A Coulomb centre in an anisotropic trap

(a) A particle in three dimensions has H = p₁² + p₂² + (9/4)p₃² − 2/r + x²/16 + z²/16, with ħ = 1 and momenta p₁, p₂, p₃ along x, y, z. Enclose its lowest energy E₀.
(b) As in (a), with H = p₁² + p₂² + (9/4)p₃² − 2/r + x²/4 + z²/16.

Bounds are rounded outwards (lower ones down, upper ones up). Gaps and percentages come from the rounded numbers as printed.

(a) Split the coefficient of pᵢ² as sᵢ² + tᵢ². Expanding Σ‖(sᵢ∂ᵢ + κxᵢ/r)ψ‖² ≥ 0 gives Σsᵢ²pᵢ² ≥ (κ/r)Σsᵢ(1 − xᵢ²/r²) − κ², and the last sum is at least that of the two smallest sᵢ, so κ can be set to cancel the Coulomb term. The rest of each kinetic term goes to the trap, as t²p² + w²x² ≥ tw.

All of the kinetic energy: s = (1, 1, 3/2) needs κ = 2/(1 + 1) = 1, so E₀ ≥ −1.

One share for all axes: s = (24/25, 24/25, 36/25) leaves t = (7/25, 7/25, 21/50), and needs κ = 2/(24/25 + 24/25) = 25/24, so E₀ ≥ −625/576 + 7/100 + 21/200 = −2621/2880 > −0.911.

A share for each axis: s = (24/25, 1, 6/5) leaves t = (7/25, 0, 9/10), and needs κ = 2/(24/25 + 1) = 50/49, so E₀ ≥ −2500/2401 + 7/100 + 9/40 > −0.747.

A radial state sees the averages over the axes, (17/12)(−∇² + V) with V = r²/34 − 24/(17r); call the bracket's lowest level ε. The state ψ = e^(−ar) has ⟨rⁿ⁺¹⟩/⟨rⁿ⟩ = (n + 3)/(2a), and kinetic energy a². So ⟨−∇² + V⟩ = a² + 3/(34a²) − 24a/17, which has a minimum near a = 0.850, and a = 4/5 gives ε ≤ 16/25 + 75/544 − 96/85 = −4781/13600 < −0.351. Hence, from the unrounded value, E₀ ≤ (17/12)ε ≤ −4781/9600 < −0.498.

So −0.747 ≤ E₀ ≤ −0.498, a gap of 24% of the kinetic energy (1.02). Numerically (uncertified) E₀ ≈ −0.5617. On the same scale the lower bounds −1.000, −0.911 and −0.747 miss it by 43%, 34% and 18%, and the upper by 6.2%.

(b) All of the kinetic energy: s = (1, 1, 3/2) needs κ = 2/(1 + 1) = 1, so E₀ ≥ −1.

One share for all axes: s = (12/13, 12/13, 18/13) leaves t = (5/13, 5/13, 15/26), and needs κ = 2/(12/13 + 12/13) = 13/12, so E₀ ≥ −169/144 + 5/26 + 15/104 = −1567/1872 > −0.84.

A share for each axis: s = (12/13, 1, 6/5) leaves t = (5/13, 0, 9/10), and needs κ = 2/(12/13 + 1) = 26/25, so E₀ ≥ −676/625 + 5/26 + 9/40 > −0.67.

A radial state sees the averages over the axes, (17/12)(−∇² + V) with V = 5r²/68 − 24/(17r); call the bracket's lowest level ε. Take ψ = (1 + 3r/4)φ with φ = e^(−5r/4), so that ψ′/φ = −15r/16 − 1/2. Averaging over the normalized φ², ⟨rⁿ⁺¹⟩/⟨rⁿ⟩ = 2(n + 3)/5, so ⟨1/r⟩ = 5/4, ⟨r⟩ = 6/5, ⟨r²⟩ = 48/25, ⟨r³⟩ = 96/25 and ⟨r⁴⟩ = 1152/125. Then
  norm = ⟨9r²/16 + 3r/2 + 1⟩ = 27/25 + 9/5 + 1 = 97/25
  kinetic = ⟨225r²/256 + 15r/16 + 1/4⟩ = 27/16 + 9/8 + 1/4 = 49/16
  potential = ⟨45r⁴/1088 + 15r³/136 + 5r²/68 − 27r/34 − 36/17 − 24/(17r)⟩ = 162/425 + 36/85 + 12/85 − 81/85 − 36/17 − 30/17 = −1653/425
and ε ≤ (49/16 − 1653/425)/(97/25) = −5623/26384 < −0.21. Hence, from the unrounded value, E₀ ≤ (17/12)ε ≤ −5623/18624 < −0.30.

So −0.67 ≤ E₀ ≤ −0.30, a gap of 32% of the kinetic energy (1.17). Numerically (uncertified) E₀ ≈ −0.423. On the same scale the lower bounds −1.00, −0.84 and −0.67 miss it by 49%, 36% and 21%, and the upper by 11%.